Ternary alloy on the checkerboard lattice: how to share the energy among clusters

The infinite checkerboard lattice consists of the integer points (x, y) with x + y odd, with metric R² = x² + y². Only symmetries that also keep the grid of points with x and y both even count. Each site holds an atom X, Y or Z. An X or Y has the energy −μ, and a pair of them has V, labelled by its symmetry class and species. Z has no energy.

class | R² | example | pairs per site
1 | 2 | (1,0) to (0,1) | 2
2 | 4 | (−1,0) to (1,0) | 1

Bound the ground-state energy per site, E₀, for (V₁_XX, V₁_YY, V₁_XY, V₂_XX, V₂_YY, V₂_XY, μ_X, μ_Y) = (8, 6, 5, 4, 3, −4, 8, 5), (5, 5, 1, 4, 5, 3, 3, 9) and (10, 2, −3, 5, 5, −5, 5, 1).

With θ and P the fractions of sites and of ordered pairs that hold those species, the energy per site is E = 2V₁_XX P₁_XX + 2V₁_YY P₁_YY + 4V₁_XY P₁_XY + V₂_XX P₂_XX + V₂_YY P₂_YY + 2V₂_XY P₂_XY − μ_X θ_X − μ_Y θ_Y. If a cluster's energy ε averages to E over its symmetry images, then E₀ ≥ min ε. Equal shares divide each coefficient by the number of such terms in the cluster. Optimized shares, from a linear program, move weight between terms that are congruent under the lattice's symmetries. Consistent marginals also allow differences of congruent products that are not in H, which average to zero too. Every bound is checked exactly on all states. The clusters need not be nested, and a site's letter also stands for its value.

sites | cluster | terms in θ_X, θ_Y, P₁_XX, P₁_YY, P₁_XY, P₂_XX, P₂_YY, P₂_XY | states up to symmetry
4 | a (0,−1), b (−1,0), c (1,0), d (0,1) | 4, 4, 4, 4, 8, 2, 2, 4 | 21
5 | a (0,−1), b (2,−1), c (1,0), d (0,1), e (2,1) | 5, 5, 4, 4, 8, 2, 2, 4 | 81
6 | a (1,0), b (3,0), c (0,1), d (4,1), e (1,2), f (3,2) | 6, 6, 4, 4, 8, 2, 2, 4 | 216
7 | a (0,−1), b (2,−1), c (−1,0), d (1,0), e (3,0), f (0,1), g (2,1) | 7, 7, 8, 8, 16, 4, 4, 8 | 648

The 4-site cluster can be checked by hand. The table below lists its states up to symmetry, with their sums of the terms in θ_X, θ_Y, P₁_XX, P₁_YY, P₁_XY, P₂_XX, P₂_YY, P₂_XY, and their energies.
For (8, 6, 5, 4, 3, −4, 8, 5), equal shares for (θ_X, θ_Y, P₁_XX, P₁_YY, P₁_XY, P₂_XX, P₂_YY, P₂_XY) are (−2, −5/4, 4, 3, 5/2, 2, 3/2, −2), which gives ε₁ ≥ −21/4.
For (5, 5, 1, 4, 5, 3, 3, 9), equal shares are (−3/4, −9/4, 5/2, 5/2, 1/2, 2, 5/2, 3/2), which gives ε₂ ≥ −5/2.
For (10, 2, −3, 5, 5, −5, 5, 1), equal shares are (−5/4, −1/4, 5, 1, −3/2, 5/2, 5/2, −5/2), which gives ε₃ ≥ −5.

abcd | sums of its terms | 4ε₁ | 4ε₂ | 4ε₃
ZZZZ | 0, 0, 0, 0, 0, 0, 0, 0 | 0 | 0 | 0
ZZZX | 1, 0, 0, 0, 0, 0, 0, 0 | −8 | −3 | −5
ZZZY | 0, 1, 0, 0, 0, 0, 0, 0 | −5 | −9 | −1
ZZXX | 2, 0, 1, 0, 0, 0, 0, 0 | 0 | 4 | 10
ZZXY | 1, 1, 0, 0, 1, 0, 0, 0 | −3 | −10 | −12
ZZYY | 0, 2, 0, 1, 0, 0, 0, 0 | 2 | −8 | 2
ZXXZ | 2, 0, 0, 0, 0, 1, 0, 0 | −8 | 2 | 0
ZXXX | 3, 0, 2, 0, 0, 1, 0, 0 | 16 | 19 | 35
ZXXY | 2, 1, 0, 0, 2, 1, 0, 0 | 7 | −3 | −13
ZXYZ | 1, 1, 0, 0, 0, 0, 0, 1 | −21 | −6 | −16
ZXYX | 2, 1, 1, 0, 1, 0, 0, 1 | −3 | 3 | −7
ZXYY | 1, 2, 0, 1, 1, 0, 0, 1 | −4 | −3 | −19
ZYYZ | 0, 2, 0, 0, 0, 0, 1, 0 | −4 | −8 | 8
ZYYX | 1, 2, 0, 0, 2, 0, 1, 0 | 8 | −7 | −9
ZYYY | 0, 3, 0, 2, 0, 0, 1, 0 | 15 | 3 | 15
XXXX | 4, 0, 4, 0, 0, 2, 0, 0 | 48 | 44 | 80
XXXY | 3, 1, 2, 0, 2, 1, 0, 1 | 23 | 20 | 12
XXYY | 2, 2, 1, 1, 2, 0, 0, 2 | 6 | 12 | −20
XYYX | 2, 2, 0, 0, 4, 1, 1, 0 | 28 | 2 | −16
XYYY | 1, 3, 0, 2, 2, 0, 1, 1 | 19 | 10 | −12
YYYY | 0, 4, 0, 4, 0, 0, 2, 0 | 40 | 24 | 32

For (8, 6, 5, 4, 3, −4, 8, 5), take species Y at (0,1); species X at (0,3); otherwise species Z, with periods (2,2), (2,−2) (4-site √2×√2 cell). Its moments (θ_X, θ_Y, P₁_XX, P₁_YY, P₁_XY, P₂_XX, P₂_YY, P₂_XY) are (1/4, 1/4, 0, 0, 0, 0, 0, 1/4), so E₀ ≤ −21/4. The table gives a lowest state of each cluster under equal shares, and its lower bounds. Gaps, in brackets, are relative to the ordering energy (a uniformly random configuration’s energy minus this one’s), 8/9 + 21/4 = 221/36. Consistent marginals gain nothing over optimized shares on these clusters. An entry “same” repeats the bound to its left.

sites | lowest state | equal | optimized
4 | ZXYZ | −21/4 | same
5 | XXZYY | −46/5 (64%) | −21/4
6 | XYZZXY | −25/3 (50%) | −21/4
7 | XXZZZYY | −40/7 (7.6%) | −21/4

So E₀ = −21/4. On 5 sites equal shares pick XXZYY, which, averaged over the cluster's symmetries, gives ⟨cʸ⟩ = 0 but ⟨aʸ⟩ = 1/2 (aˣ is 1 if a holds X, and otherwise 0), although these are congruent.

For (5, 5, 1, 4, 5, 3, 3, 9), take species Y at (0,1); species X at (1,2); otherwise species Z, with periods (2,2), (2,−2) (4-site √2×√2 cell). Its moments are (1/4, 1/4, 0, 0, 1/8, 0, 0, 0), so E₀ ≤ −5/2. Gaps, in brackets, are relative to the ordering energy, 1/3 + 5/2 = 17/6. Consistent marginals gain nothing over optimized shares on these clusters.

sites | lowest state | equal | optimized
4 | ZZXY | −5/2 | same
5 | ZZZYY | −18/5 (39%) | −3 (18%)
6 | ZYYZZY | −9/2 (71%) | same
7 | ZZXZXYY | −41/14 (15%) | −5/2

So E₀ = −5/2.

For (10, 2, −3, 5, 5, −5, 5, 1), take species Y where x + y ≡ 1 mod 4; otherwise species X (4-site √2×√2 cell). Its moments are (1/2, 1/2, 1/4, 1/4, 1/4, 0, 0, 1/2), so E₀ ≤ −5. Gaps, in brackets, are relative to the ordering energy, −2/3 + 5 = 13/3. Consistent marginals gain nothing over optimized shares on these clusters.

sites | lowest state | equal | optimized
4 | XXYY | −5 | same
5 | XXYYY | −43/5 (83%) | −20/3 (38%)
6 | XYYXXY | −14 (208%) | same
7 | XXXYXYY | −37/7 (6.6%) | −5

So E₀ = −5. On 5 sites equal shares pick XXYYY, which gives ⟨aˣcʸ⟩ = 1/2 but ⟨aʸcˣ⟩ = 0.

The linear programs for the two largest clusters took 0.08 s on 6 sites and 0.3 s on 7 sites.